Ising model on the checkerboard lattice, with J₁, J₂, J₂′, J₄, J₅′ and J₆

The infinite checkerboard lattice consists of the integer points (x, y) with x + y odd, with metric R² = x² + y². Only symmetries that also keep the grid of points with x and y both even count. Each site has a spin σ = ±1, and H = Σ J σᵢσⱼ, counting each pair once, with couplings labelled by symmetry class.

class | R² | example | pairs per site
1 | 2 | (1,0) to (0,1) | 2
2 | 4 | (−1,0) to (1,0) | 1
2′ | 4 | (0,1) to (2,1) | 1
4 | 10 | (3,0) to (0,1) | 4
5′ | 16 | (0,1) to (4,1) | 1
6 | 18 | (3,0) to (0,3) | 2

Bound the ground-state energy per site, E₀, for (J₁, J₂, J₂′, J₄, J₅′, J₆) = (3, −2, 1, −1, 1, 1), (−3, −1, 1, 1, 1, −1), (10, −3, −11, 1, 9, −7) and (−8, 4, −4, 2, −2, 1).

With spatial averages C = ⟨σᵢσⱼ⟩, the energy per site is E = 2J₁C₁ + J₂C₂ + J₂′C₂′ + 4J₄C₄ + J₅′C₅′ + 2J₆C₆. An inequality that holds in every state of a small cluster can be averaged over all the cluster's symmetry images. That makes it a linear constraint on these moments in any configuration, periodic or not. Below, a, b, c, … are the values on a cluster's sites, in order, and brackets give the classes of their pairs. Each step adds a constraint that the last optimum violates, and minimizes E again. The steps were picked from a wider search, with the final certificate known.

For (3, −2, 1, −1, 1, 1), E = 6C₁ − 2C₂ + C₂′ − 4C₄ + C₅′ + 2C₆. Term by term, E ≥ −16 at the moments (C₁, C₂, C₂′, C₄, C₅′, C₆) = (−1, 1, −1, 1, −1, −1).
On the triangle a (1,0), b (3,0), c (0,1) [ac in class 1; ab in 2; bc in 4], ⟨(a−b+c)²⟩ = 3 + 2C₁ − 2C₂ − 2C₄ ≥ 1, as the sum is odd, so L₁ = 1 + C₁ − C₂ − C₄ ≥ 0. It was −2 at the last optimum; now linear programming gives E ≥ −12 at (−1, −1, −1, 1, −1, −1).
On the triangle a (1,0), b (−2,1), c (1,2) [ac in 2′; ab, bc in 4], (a−b+c)² ≥ 1 gives L₂ = 1 + C₂′ − 2C₄ ≥ 0. It was −2; now E ≥ −10 at (−1, 0, −1, 0, −1, −1).
On (1,−2), (0,1), (4,1) [ab in 4; bc in 5′; ac in 6], (a+b+c)² ≥ 1 gives L₃ = 1 + C₄ + C₅′ + C₆ ≥ 0. It was −1, but (−1, −1, 1, 1, −1, −1) still reaches −10.
On (−2,−1), (1,0), (1,2) [bc in 2′; ab in 4; ac in 6], (a−b+c)² ≥ 1 gives L₄ = 1 − C₂′ − C₄ + C₆ ≥ 0. It was −2; now E ≥ −28/3 at (−1, −1/3, −1/3, 1/3, −1/3, −1).
On (1,0), (0,1), (2,1) [ab, ac in 1; bc in 2′], (a+b+c)² ≥ 1 gives L₅ = 1 + 2C₁ + C₂′ ≥ 0. It was −4/3; now E ≥ −7 at (−1/2, 0, 0, 1/2, −1, −1/2).
The certificate is E + 7 = 2L₁ + (1/2)L₂ + (1/2)L₃ + (3/2)L₄ + 2L₅ + (1/2)(1 + C₅′), in which no term is negative. From above, a search of periodic cells suggests σ = −1 only where 3x + y ≡ 1, 3 mod 8 (8-site cell). Per cell 12 of 16, 4 of 8, 4 of 8, 8 of 32, 8 of 8 and 12 of 16 pairs are antiparallel, which matches the optimum, so E₀ = −7.
Relative to the ordering energy (a uniformly random configuration’s energy minus this one’s), 7, the gap went 129%, 71%, 43%, 43%, 33%, 0, and dropping one constraint reopens it to 43% (L₁), 14% (L₂), 4.8% (L₃), 43% (L₄) or 33% (L₅). For general couplings the multipliers are −J₂ on L₁, (J₂′ + J₆ − J₁ − 2J₄)/2 on L₂, (J₂′ + 2J₄ + 3J₆ − J₁ − J₂)/2 on L₃, (J₁ + J₂ − J₂′ − 2J₄ + J₆)/2 on L₄, (2J₁ + J₂)/2 on L₅ and (J₁ + J₂ − J₂′ − 2J₄ + 2J₅′ − 3J₆)/2 on (1 + C₅′). Varying J₅′ alone, the proof holds for J₅′ ≥ 1/2.

For (−3, −1, 1, 1, 1, −1), E = −6C₁ − C₂ + C₂′ + 4C₄ + C₅′ − 2C₆. With L₁ to L₅, E ≥ −15 at (1, 1, −1, −1, −1, 1).
On the sites of L₅, (b+c−a)² ≥ 1 gives L₆ = 1 − 2C₁ + C₂′ ≥ 0. It was −2; now E ≥ −13 at (1, 1, 1, −1, −1, 1).
On the sites of L₁, (b+c−a)² ≥ 1 gives L₇ = 1 − C₁ − C₂ + C₄ ≥ 0. It was −2; now E ≥ −11 at (1, −1, 1, −1, −1, 1).
On (−1,0), (1,0), (0,1) [ac, bc in 1; ab in 2], (a+b−c)² ≥ 1 gives L₈ = 1 − 2C₁ + C₂ ≥ 0. It was −2; now E ≥ −9 at (1/3, −1/3, −1/3, −1, −1, 1).
On (1,0), (3,0), (0,3) [ab in 2; ac in 4; bc in 6], (a−b+c)² ≥ 1 gives L₉ = 1 − C₂ + C₄ − C₆ ≥ 0. It was −2/3; now E ≥ −7 at (1/2, 0, 0, −1/2, −1, 1/2).
The certificate is E + 7 = L₃ + L₆ + 2L₈ + 3L₉. Take σ = −1 only where x − y ≡ 1, 3 mod 8 (8-site cell). Per cell 4 of 16, 4 of 8, 4 of 8, 24 of 32, 8 of 8 and 4 of 16 pairs are antiparallel, which matches the optimum, so E₀ = −7.
Relative to the ordering energy, 7, the gap went 114%, 86%, 57%, 29%, 0, and dropping one constraint reopens it to 9.5% (L₃), 14% (L₆), 57% (L₈) or 29% (L₉). The simpler choice of σ = −1 only where x − y ≡ 0 mod 3 (6-site cell) has moments (1/3, −1/3, −1/3, −1/3, −1/3, 1), so the certificate's nonzero term is L₃ = 4/3, and it lies 4/3 above the lower bound.

For (10, −3, −11, 1, 9, −7), E = 20C₁ − 3C₂ − 11C₂′ + 4C₄ + 9C₅′ − 14C₆. With L₁ to L₉, E ≥ −55 at (−1, −1, 1, −1, −1, 1).
On (−2,1), (0,1), (2,1) [ab, bc in 2′; ac in 5′], (a−b+c)² ≥ 1 gives L₁₀ = 1 − 2C₂′ + C₅′ ≥ 0. It was −2; now E ≥ −37 at (−1, −1, 1, −1, 1, 1).
On the sites of L₈, (a+b+c)² ≥ 1 gives L₁₁ = 1 + 2C₁ + C₂ ≥ 0. It was −2; now E ≥ −167/5 at (−3/5, 1/5, 1/5, 1/5, −3/5, 1).
On the sites of L₃, (b+c−a)² ≥ 1 gives L₁₂ = 1 − C₄ + C₅′ − C₆ ≥ 0. It was −4/5; now E ≥ −153/5 at (−3/5, 1/5, 3/5, 1/5, 1/5, 1).
On the sites of L₄, (a+b−c)² ≥ 1 gives L₁₃ = 1 − C₂′ + C₄ − C₆ ≥ 0. It was −2/5; now E ≥ −91/3 at (−2/3, 1/3, 1/3, 0, −1/3, 2/3).
On (0,−1), (1,0), (3,2) [ab in 1; bc in a further class 3, with R² = 8; ac in 6], (a+b−c)² ≥ 1 gives 1 + C₁ − C₆ − C₃ ≥ 0. On a (0,−1), b (−1,0), c (1,0), d (−2,1), e (2,1) [ab, ac, bd, ce in 1; bc in 2; ad, ae in 3; be, cd in 4; de in 5′], ⟨(a+b+c+d+e)²⟩ = 5 + 8C₁ + 2C₂ + 4C₄ + 2C₅′ + 4C₃ ≥ 1, so 2 + 4C₁ + C₂ + 2C₄ + C₅′ + 2C₃ ≥ 0. Adding these two with weights 2 and 1 cancels C₃ and leaves L₁₄ = 4 + 6C₁ + C₂ + 2C₄ + C₅′ − 2C₆ ≥ 0. It was −4/3; now E ≥ −134/5 at (−1/2, 2/5, 2/5, 1/10, −1/5, 7/10).
On a (1,−2), b (−1,0), c (1,0), d (−2,1), e (0,1), f (2,1), g (1,2), add these lines, whose means follow the arrows:
  bd + be + cf + eg − (ce + fg) → 2C₁
  −bc → −C₂
  −(ac + cg + de + ef) → −4C₂′
  ae + cd − (af + bf + dg) → −C₄
  ag + df → 2C₅′
  −3ad → −3C₆
  bg − ab → 0, in class 3
Over 2⁷ states the least sum is −5, so L₁₅ = 5 + 2C₁ − C₂ − 4C₂′ − C₄ + 2C₅′ − 3C₆ ≥ 0. It was −3/5; now E ≥ −103/4 at (−1/2, 1/2, 1/4, 0, −1/2, 1/2).
The certificate is E + 103/4 = (9/8)L₁ + (43/16)L₉ + 2L₁₀ + (15/16)L₁₂ + (41/16)L₁₄ + (7/4)L₁₅. Take σ = −1 only at (−1,−2), (1,−2), (3,−2), (5,−2), (−1,0), (1,0), (3,0), (5,0), (−2,1), (0,1), (−2,3), (0,3), (2,3), (4,3), (0,5), (2,5), with periods (8,0), (0,8) (32-site 4×4 cell). Per cell 48 of 64, 8 of 32, 12 of 32, 64 of 128, 24 of 32 and 16 of 64 pairs are antiparallel, which matches the optimum, so E₀ = −103/4.
Relative to the ordering energy, 103/4, the gap went 114%, 44%, 30%, 19%, 18%, 4.1%, 0, and dropping one constraint reopens it to 1.7% (L₁), 9.6% (L₉), 3.9% (L₁₀), 2.1% (L₁₂), 14% (L₁₄) or 4.1% (L₁₅). As C₁ = −1/2 + (1/4)L₁ − (1/8)L₉ − (1/8)L₁₂ + (1/8)L₁₄, any configuration within ε of E₀ has −1/2 − (2/15)ε ≤ C₁ ≤ −1/2 + (2/9)ε.

For (−8, 4, −4, 2, −2, 1), E = −16C₁ + 4C₂ − 4C₂′ + 8C₄ − 2C₅′ + 2C₆. With L₁ to L₁₅, E ≥ −68/3 at (1/3, −1/3, 1, −1, 1, −1).
On (1,0), (−2,1), (0,1) [ac in 1; bc in 2′; ab in 4], (a+b−c)² ≥ 1 gives L₁₆ = 1 − C₁ − C₂′ + C₄ ≥ 0. It was −4/3; now E ≥ −52/3 at (1/3, −1/3, −1/3, −1, 1, −1).
On (1,0), (0,1), (4,1) [ab in 1; ac in 4; bc in 5′], (a−b+c)² ≥ 1 gives L₁₇ = 1 − C₁ + C₄ − C₅′ ≥ 0. It was −4/3; now E ≥ −68/5 at (3/5, 1/5, 1/5, −1/5, 1/5, −1).
On the straight row a (−1,2), b (0,1), c (1,0), d (2,−1) [ab, bc, cd in 1; da in 6], one of a = b, b = c, c = d, d ≠ a must fail. Their failure rates obey 3(1 − C₁)/2 + (1 + C₆)/2 ≥ 1, or L₁₈ = 2 − 3C₁ + C₆ ≥ 0. It was −4/5; now E ≥ −40/3 at (1/3, −1/3, 1/3, −1/3, 1/3, −1).
On the sites of L₉, (a+b+c)² ≥ 1 gives L₁₉ = 1 + C₂ + C₄ + C₆ ≥ 0. It was −2/3; now E ≥ −13 at (1/2, 0, 0, −1/2, 0, −1/2).
On a (1,0), b (−2,1), c (0,1), d (2,1), e (1,2) [ac, ad, ce, de in 1; ae, bc, cd in 2′; ab, be in 4; bd in 5′], ⟨(a+b−c−d+e)²⟩ = 5 − 8C₁ + 2C₂′ + 4C₄ − 2C₅′ ≥ 1, so L₂₀ = 2 − 4C₁ + C₂′ + 2C₄ − C₅′ ≥ 0. It was −1; now E ≥ −88/7 at (3/7, −1/7, 3/7, −1/7, 3/7, −5/7).
On a (1,0), b (3,0), c (0,1), d (2,1), e (4,1), f (1,2), g (0,3), add:
  −(ad + bd + cf + df + fg) → −5C₁
  ab + cg → 2C₂
  −de → −C₂′
  ae + ag + bc + ef → 4C₄
  −ce → −C₅′
  bg → C₆
Over 2⁷ states the least sum is −4, so L₂₁ = 4 − 5C₁ + 2C₂ − C₂′ + 4C₄ − C₅′ + C₆ ≥ 0. It was −4/7; now E ≥ −12 at (1/2, 0, 1/2, 0, 1/2, −1/2).
The certificate is E + 12 = 2L₈ + 3L₁₆ + L₁₇ + L₁₈ + L₂₁. Take σ = −1 only at (3,−2), (0,−1), (2,−1), (1,0), (3,0), (0,1), (2,1), (3,2), with periods (4,0), (0,8) (16-site cell). Per cell 8 of 32, 8 of 16, 4 of 16, 32 of 64, 4 of 16 and 24 of 32 pairs are antiparallel, which matches the optimum, so E₀ = −12.
Relative to the ordering energy, 12, the gap went 89%, 44%, 13%, 11%, 8.3%, 4.8%, 0, and dropping one constraint reopens it to 33% (L₈), 7.1% (L₁₆) or 4.8% (L₂₁). Dropping just L₁₇ or L₁₈ costs nothing. For general couplings the multipliers are (2J₂ − 2J₁ − J₂′ − 8J₄ − J₅′ − 6J₆)/4 on L₈, (J₅′ − 2J₁ − 2J₂ − 3J₂′ − 6J₆)/4 on L₁₆, (−J₂′ − 4J₄ − 3J₅′)/2 on L₁₇, (10J₆ − 2J₁ − 2J₂ − J₂′ − 8J₄ − J₅′)/8 on L₁₈, (3J₂′ + 8J₄ + 3J₅′ − 2J₁ − 2J₂ − 6J₆)/8 on L₂₀ and (2J₁ + 2J₂ + J₂′ + 8J₄ + J₅′ + 6J₆)/8 on L₂₁. Varying J₅′ alone, the proof holds for −2 ≤ J₅′ ≤ −4/3.

The searches whose results were kept took 1 s.